BH₂⁶⁺ as an isosceles triangle with an apex of 75°, lowest π state: a lower bound from the local energy of a combination of Slater functions

An electron moves around these fixed nuclei, with positions (x, y, z) in bohr:
  1: charge 5 at (−0.02, 0, 0)
  2: charge 1 at (1.25, 0.97, 0)
  3: charge 1 at (1.25, −0.97, 0)
E is the lowest level that is odd in z. In atomic units, without the constant repulsion between the nuclei, H = −∇²/2 + V, where V is the sum over the nuclei of −(charge)/(distance from the nucleus). The lowest such state is χ = z times a positive function, as it has no nodes beyond those that its symmetry forces. Since ∇²χ = 0, ∇²(χf) = χΔf, where Δf = ∇²f + 2∇χ·∇f/χ.
A variational calculation with many Gaussians gives E ≈ −4.2872 (computed). The task is to prove a lower bound without a basis set.

Terms that are alike share a coefficient, and are written as sums:
  Σ is over all the nuclei
  Σ_A is over nucleus 1
  Σ_B is over nuclei 2 and 3
  Σ_K is over the pairs (1, 2) and (1, 3), 1.6 apart
  Σ_L is over the pair (2, 3), 1.9 apart
  Σ_T is over the triple (1, 2, 3)
Inside a sum, a, b and d are the electron's distances from the first, second and third nucleus. So |∇a| = 1 and Δa = 4/a, and c = ∇a·∇b is the cosine of the angle between the directions to the two nuclei. Also r² = x² + y² + z².

For a positive function P, which may have cusps but no kink across a surface, the local energy of φ = χP is
  W = Hφ/φ = V − ΔP/(2P).
For any state ψ of this symmetry, integration by parts gives ⟨ψ|H − W|ψ⟩ = ∫|∇ψ − ψ∇φ/φ|²/2 ≥ 0, so E ≥ inf W (Barta's inequality). If P is a linear combination of fixed functions, W ≥ a given bound is one linear constraint on the coefficients for each point, so the best bound comes from linear programs, and needs no integrals. Only a few constraints are active. Adding a multiple of f to P changes W at the rate ((V − W)f − Δf/2)/P. The sum of these rates, weighted by the active constraints' Lagrange multipliers, is the rate at which the best bound starts to change, so it gives the coefficient's sign. The exception is an f that outgrows P far away, as a negative coefficient would then make P negative. Limits are for ε → 0⁺. Where W diverges, the constraint is that its leading coefficient is not negative, and the rates are those of that coefficient. The rates use the printed coefficients. Multipliers and optimized values are only computed. The multipliers add up to 1, apart from those where W diverges, and negligible ones are left out. “Proved” means that P > 0 and W ≥ the bound were verified for all configurations by interval arithmetic on boxes, with 1/r as a coordinate far away, and with each pole bounded through its coefficient. Proved bounds are rounded down, and the gaps and their percentages come from the bounds and E as printed.

Far away, W tends to −k²/2 if P falls off as exp(−kr), so the bound can only approach E if k ≤ √(−2E) ≈ 2.93. Start with equal orbitals on all the nuclei, P = Σ(exp(−2.7a)). At a nucleus, W has a pole with coefficient 5.4/P minus the charge. For one nucleus of each kind:
  nucleus 1: P ≈ 1.027, coefficient 0.258
  nucleus 2: P ≈ 1.019, coefficient 4.299
No pole is negative, and E ≥ −6 is proved, which leaves a gap of 1.7 to the computed E. W is lowest at (0.6, 0, 0), 0.62 from nucleus 1, which is constraint (1).

Each new term comes from a scan of simple ones, with exponents and constants sized from the variational calculation. Every candidate in turn is added, with all the coefficients roughly optimized, and is set aside if that fails or makes them very large. One of the rest is picked by how close its bound comes to the computed E, with a penalty for a long formula. The other candidates shown are sampled afterwards, favouring those that gain, but leaving out any that beat it or nearly tie. Pairs of the candidates shown are tried too, though some may be skipped. A pair is kept only if it looks clearly better than those tried that include the term picked and have no tiny coefficient. The search also tries dropping a term that it added earlier. These tries are reported only when they are adopted.

Round 1. About 80 candidates are tried for a term βf, including these:
  f = Σ_K(exp(−2.7a − 1.35b)), Δf = Σ_K((−10.8/a − 5.4/b + 1.8225(5 + 4c)) exp(−2.7a − 1.35b)).
  f = z² exp(−2.7√(0.5 + r²))/(0.5 + r²), Δf = (6/(0.5 + r²) − 24.3z²/((0.5 + r²)√(0.5 + r²)) − 18z²/(0.5 + r²)² + 7.29r²z²/(0.5 + r²)² + 13.5r²z²/((0.5 + r²)²√(0.5 + r²)) + 8r²z²/(0.5 + r²)³) exp(−2.7√(0.5 + r²)).
  f = Σ_L(exp(−2.7a − 1.35b) + exp(−1.35a − 2.7b)), Δf = Σ_L((−10.8/a − 5.4/b + 1.8225(5 + 4c)) exp(−2.7a − 1.35b) + (−5.4/a − 10.8/b + 1.8225(5 + 4c)) exp(−1.35a − 2.7b)).
  f = Σ_A(a exp(−4a)), Δf = Σ_A((4/a − 24 + 16a) exp(−4a)).
  f = x exp(−4√(0.5 + r²)), Δf = (16r²x/(0.5 + r²) + 4r²x/((0.5 + r²)√(0.5 + r²)) − 28x/√(0.5 + r²)) exp(−4√(0.5 + r²)).
  f = Σ_K(exp(−2.7a)/(2 + b)), Δf = Σ_K((−10.8/(a(2 + b)) + 7.29/(2 + b) − 4/(b(2 + b)²) + 5.4c/(2 + b)² + 2/(2 + b)³) exp(−2.7a)).
With all the coefficients optimized again:
  f | rate at (1) | best β | bound
  Σ_K(exp(−2.7a − 1.35b)) | 1.3 | 2.1 | −5.05
  z² exp(−2.7√(0.5 + r²))/(0.5 + r²) | −1.0 | −0.49 | −5.55
  Σ_L(exp(−2.7a − 1.35b) + exp(−1.35a − 2.7b)) | −0.0012 | no gain (meaning under about 1% of what is left to gain)
  Σ_A(a exp(−4a)) | 0.45 | 0.13 | −5.95
  x exp(−4√(0.5 + r²)) | 0.38 | 2.2 | −5.28
  Σ_K(exp(−2.7a)/(2 + b)) | 0.95 | 15 | −4.75
Keep Σ_K(exp(−2.7a)/(2 + b)), so that P = Σ(exp(−2.7a)) + β Σ_K(exp(−2.7a)/(2 + b)).
With β = 20, E ≥ −4.76 is proved, which leaves a gap of 0.47.
At the optimum, the active constraint is:
  (1) (1, 0, 0.9), 1.3 from nuclei 2 and 3: multiplier 1

Round 2. About 80 candidates are tried for a term γf, including these:
  f = x² exp(−2.7√(2 + r²))/(2 + r²), Δf = (2/(2 + r²) − 24.3x²/((2 + r²)√(2 + r²)) − 18x²/(2 + r²)² + 7.29r²x²/(2 + r²)² + 13.5r²x²/((2 + r²)²√(2 + r²)) + 8r²x²/(2 + r²)³) exp(−2.7√(2 + r²)).
  f = Σ_T((a + b + d) exp(−0.9a − 0.9b − 0.9d)). It outgrows P far away, so γ ≥ 0.
  f = Σ_B(a² exp(−10a)), Δf = Σ_B((10 − 80a + 100a²) exp(−10a)).
  f = z² exp(−4√(0.5 + r²)), Δf = (6 + 16r²z²/(0.5 + r²) + 4r²z²/((0.5 + r²)√(0.5 + r²)) − 36z²/√(0.5 + r²)) exp(−4√(0.5 + r²)).
With all the coefficients optimized again:
  f | rate at (1) | best γ | bound
  x² exp(−2.7√(2 + r²))/(2 + r²) | 0.012 | 15 | −4.65
  Σ_T((a + b + d) exp(−0.9a − 0.9b − 0.9d)) | 0.48 | 1.5 | −4.49
  Σ_B(a² exp(−10a)) | −0.00032 | −43 | −4.73
  z² exp(−4√(0.5 + r²)) | 0.0021 | no gain
Keep Σ_T((a + b + d) exp(−0.9a − 0.9b − 0.9d)), so that P = Σ(exp(−2.7a)) + β Σ_K(exp(−2.7a)/(2 + b)) + γ Σ_T((a + b + d) exp(−0.9a − 0.9b − 0.9d)).
With γ = 2 and β = 40, E ≥ −4.5 is proved, which leaves a gap of 0.21.
At the optimum, the active constraint is:
  (1) (−0.3, 0, 1.1), 1.1 from nucleus 1: multiplier 1

Round 3. So far k = 2.7. Try other values in P = Σ(exp(−ka)) + β Σ_K(exp(−ka)/(2 + b)) + γ Σ_T((a + b + d) exp(−ka/3 − kb/3 − kd/3)), with k/3 rounded up to two digits, optimizing the coefficients for each:
  k = 2.1: no bound
  k = 2.3: no bound
  k = 2.5: no bound
  k = 2.7: −4.495
  k = 2.9: −4.703
So k stays at 2.7.

Round 4. About 70 candidates are tried for a term δf, including these:
  f = Σ_A(a² exp(−4a)), Δf = Σ_A((10 − 32a + 16a²) exp(−4a)).
  f = exp(−2.7√(0.5 + r²)), Δf = (7.29r²/(0.5 + r²) + 2.7r²/((0.5 + r²)√(0.5 + r²)) − 13.5/√(0.5 + r²)) exp(−2.7√(0.5 + r²)).
  f = exp(−4√(2 + r²)), Δf = (16r²/(2 + r²) + 4r²/((2 + r²)√(2 + r²)) − 20/√(2 + r²)) exp(−4√(2 + r²)).
One more from the sample is left out, because its weighted sum of rates is unreliable.
With all the coefficients optimized again:
  f | rate at (1) | best δ | bound
  Σ_A(a² exp(−4a)) | 0.018 | 3.7 | −4.426
  exp(−2.7√(0.5 + r²)) | 0.021 | 8.8 | −4.407
  exp(−4√(2 + r²)) | 0.00072 | 64 | −4.428
Keep exp(−2.7√(0.5 + r²)), so that P = Σ(exp(−2.7a)) + β Σ_K(exp(−2.7a)/(2 + b)) + γ Σ_T((a + b + d) exp(−0.9a − 0.9b − 0.9d)) + δ exp(−2.7√(0.5 + r²)).
With δ = 9, γ = 3 and β = 68, E ≥ −4.409 is proved, which leaves a gap of 0.12.
At the optimum, the active constraints are:
  (1) (0, 1.3, 0), 1.3 from nuclei 1 and 2: multiplier 0.61
  (2) (−0.5, 0, 0), 0.48 from nucleus 1: multiplier 0.39

Round 5. About 70 candidates are tried for a term ηf, including these:
  f = Σ_A(a² exp(−4a)).
  f = Σ_A(a exp(−10a)), Δf = Σ_A((4/a − 60 + 100a) exp(−10a)).
  f = x² exp(−2.7√(2 + r²))/(2 + r²).
  f = Σ_B(exp(−2.7a)), Δf = Σ_B((7.29 − 10.8/a) exp(−2.7a)).
  f = Σ_K(ab exp(−1.35a − 1.35b)), Δf = Σ_K((4a/b + 4b/a − 2.7a(3 + c) − 2.7b(3 + c) + 2c + 3.645ab(1 + c)) exp(−1.35a − 1.35b)). It outgrows P far away, so η ≥ 0.
With all the coefficients optimized again:
  f | rates at (1), (2) | weighted sum | best η | bound
  Σ_A(a² exp(−4a)) | 0.0049, −0.011 | −0.0013 | −10 | −4.397
  Σ_A(a exp(−10a)) | −0.000059, −0.0012 | −0.00050 | −9.1 | −4.405
  x² exp(−2.7√(2 + r²))/(2 + r²) | −0.0011, −0.0000024 | −0.00067 | no gain
  Σ_B(exp(−2.7a)) | −0.0028, −0.0067 | −0.0043 | −0.99 | −4.376
  Σ_K(ab exp(−1.35a − 1.35b)) | 0.052, −0.044 | 0.015 | 0.42 | −4.405
Keep Σ_B(exp(−2.7a)), so that P = Σ(exp(−2.7a)) + β Σ_K(exp(−2.7a)/(2 + b)) + γ Σ_T((a + b + d) exp(−0.9a − 0.9b − 0.9d)) + δ exp(−2.7√(0.5 + r²)) + η Σ_B(exp(−2.7a)).
With η = −0.99, δ = 1, γ = 0.6 and β = 6.7, E ≥ −4.378 is proved, which leaves a gap of 0.091.
At the optimum, the active constraints are:
  (1) (0.2, 1.1, 0), 1.1 from nuclei 1 and 2: multiplier 0.47
  (2) (−0.5, 0, 0), 0.48 from nucleus 1: multiplier 0.25
  (3) (0.3, 0, 0.9), 0.96 from nucleus 1: multiplier 0.19
  (4) (0.9, 0, 0), 0.92 from nucleus 1: multiplier 0.09
  (5) (1.25 + ε, 0.97, 0), on nucleus 2: the coefficient of 1/ε in W, multiplier 0.0031

Round 6. About 70 candidates are tried for a term ζf, including these:
  f = Σ_K(ab exp(−2a − 2b)), Δf = Σ_K((4a/b + 4b/a − 12a − 12b + 2c + 8ab − 4ac − 4bc + 8abc) exp(−2a − 2b)).
  f = y² exp(−4√(2 + r²)), Δf = (2 + 16r²y²/(2 + r²) + 4r²y²/((2 + r²)√(2 + r²)) − 36y²/√(2 + r²)) exp(−4√(2 + r²)).
  f = Σ_B(a² exp(−2.7a)), Δf = Σ_B((10 − 21.6a + 7.29a²) exp(−2.7a)). It outgrows P far away, so ζ ≥ 0.
  f = Σ_K(exp(−2.16a − 0.54b)), Δf = Σ_K((−8.64/a − 2.16/b + 0.2916(17 + 8c)) exp(−2.16a − 0.54b)).
With all the coefficients optimized again:
  f | rates at (1), (2), (3), (4), (5) | weighted sum | best ζ | bound
  Σ_K(ab exp(−2a − 2b)) | 0.11, −0.046, 0.020, 0.087, −0.71 | 0.050 | 1.5 | −4.344
  y² exp(−4√(2 + r²)) | 0.012, −0.0019, −0.0024, −0.0020, −0.0011 | 0.0045 | 0.50 | −4.375
  Σ_B(a² exp(−2.7a)) | 0.088, −0.18, −0.14, −0.19, −0.12 | −0.048 | no gain
  Σ_K(exp(−2.16a − 0.54b)) | 0.12, −0.18, 0.056, 0.17, −0.069 | 0.037 | 0.53 | −4.368
Keep Σ_K(ab exp(−2a − 2b)), so that P = Σ(exp(−2.7a)) + β Σ_K(exp(−2.7a)/(2 + b)) + γ Σ_T((a + b + d) exp(−0.9a − 0.9b − 0.9d)) + δ exp(−2.7√(0.5 + r²)) + η Σ_B(exp(−2.7a)) + ζ Σ_K(ab exp(−2a − 2b)).
With ζ = 1.5, η = −0.93, δ = 0.6, γ = 0.08 and β = 3.3, E ≥ −4.346 is proved, which leaves a gap of 0.059.
At the optimum, the active constraints are:
  (1) (0.44, 0, 0.69), 0.83 from nucleus 1: multiplier 0.52
  (2) (0.2, 0, 1.3), 1.3 from nucleus 1: multiplier 0.37
  (3) (−0.3, 0, 0), 0.28 from nucleus 1: multiplier 0.1
  (4) (1, 0.7, 0), 0.37 from nucleus 2: multiplier 0.01

Round 7. About 70 candidates are tried for a term κf, including these:
  f = Σ_K(exp(−2.7a − 1.35b)).
  f = Σ_B(a² exp(−2.7a)). It outgrows P far away, so κ ≥ 0.
  f = Σ_B(a² exp(−4a)), Δf = Σ_B((10 − 32a + 16a²) exp(−4a)).
  f = Σ_L((a + b)² exp(−1.35a − 1.35b)), Δf = Σ_L((8(a + b)/a − 5.4(a + b)²/a + 8(a + b)/b − 5.4(a + b)²/b + 4(1 + c) − 10.8(1 + c)(a + b) + 3.645(1 + c)(a + b)²) exp(−1.35a − 1.35b)). It outgrows P far away, so κ ≥ 0.
  f = x exp(−4√(2 + r²)), Δf = (16r²x/(2 + r²) + 4r²x/((2 + r²)√(2 + r²)) − 28x/√(2 + r²)) exp(−4√(2 + r²)).
Two more from the sample are left out, because their weighted sums of rates are unreliable.
With all the coefficients optimized again:
  f | rates at (1), (2), (3), (4) | weighted sum | best κ | bound
  Σ_K(exp(−2.7a − 1.35b)) | 0.034, −0.066, −0.085, 0.74 | −0.0078 | no gain
  Σ_B(a² exp(−2.7a)) | −0.35, 0.048, −0.48, −3.8 | −0.25 | no gain
  Σ_B(a² exp(−4a)) | −0.079, −0.049, −0.049, −0.73 | −0.071 | −0.19 | −4.331
  Σ_L((a + b)² exp(−1.35a − 1.35b)) | −0.63, 0.32, −0.94, −0.55 | −0.31 | no gain
  x exp(−4√(2 + r²)) | 0.0051, 0.0022, 0.0035, 0.0016 | 0.0038 | 4.8 | −4.332
Keep Σ_B(a² exp(−4a)), so that P = Σ(exp(−2.7a)) + β Σ_K(exp(−2.7a)/(2 + b)) + γ Σ_T((a + b + d) exp(−0.9a − 0.9b − 0.9d)) + δ exp(−2.7√(0.5 + r²)) + η Σ_B(exp(−2.7a)) + ζ Σ_K(ab exp(−2a − 2b)) + κ Σ_B(a² exp(−4a)).
With κ = −0.2, ζ = 1.44, η = −0.934, δ = 0.56, γ = 0.08 and β = 3.03, E ≥ −4.333 is proved, which leaves a gap of 0.046.

In all, P = Σ(exp(−2.7a)) + 3.03 Σ_K(exp(−2.7a)/(2 + b)) + 0.08 Σ_T((a + b + d) exp(−0.9a − 0.9b − 0.9d)) + 0.56 exp(−2.7√(0.5 + r²)) − 0.934 Σ_B(exp(−2.7a)) + 1.44 Σ_K(ab exp(−2a − 2b)) − 0.2 Σ_B(a² exp(−4a))
gives E ≥ −4.333. The gap is 1.1% of the binding energy, −E.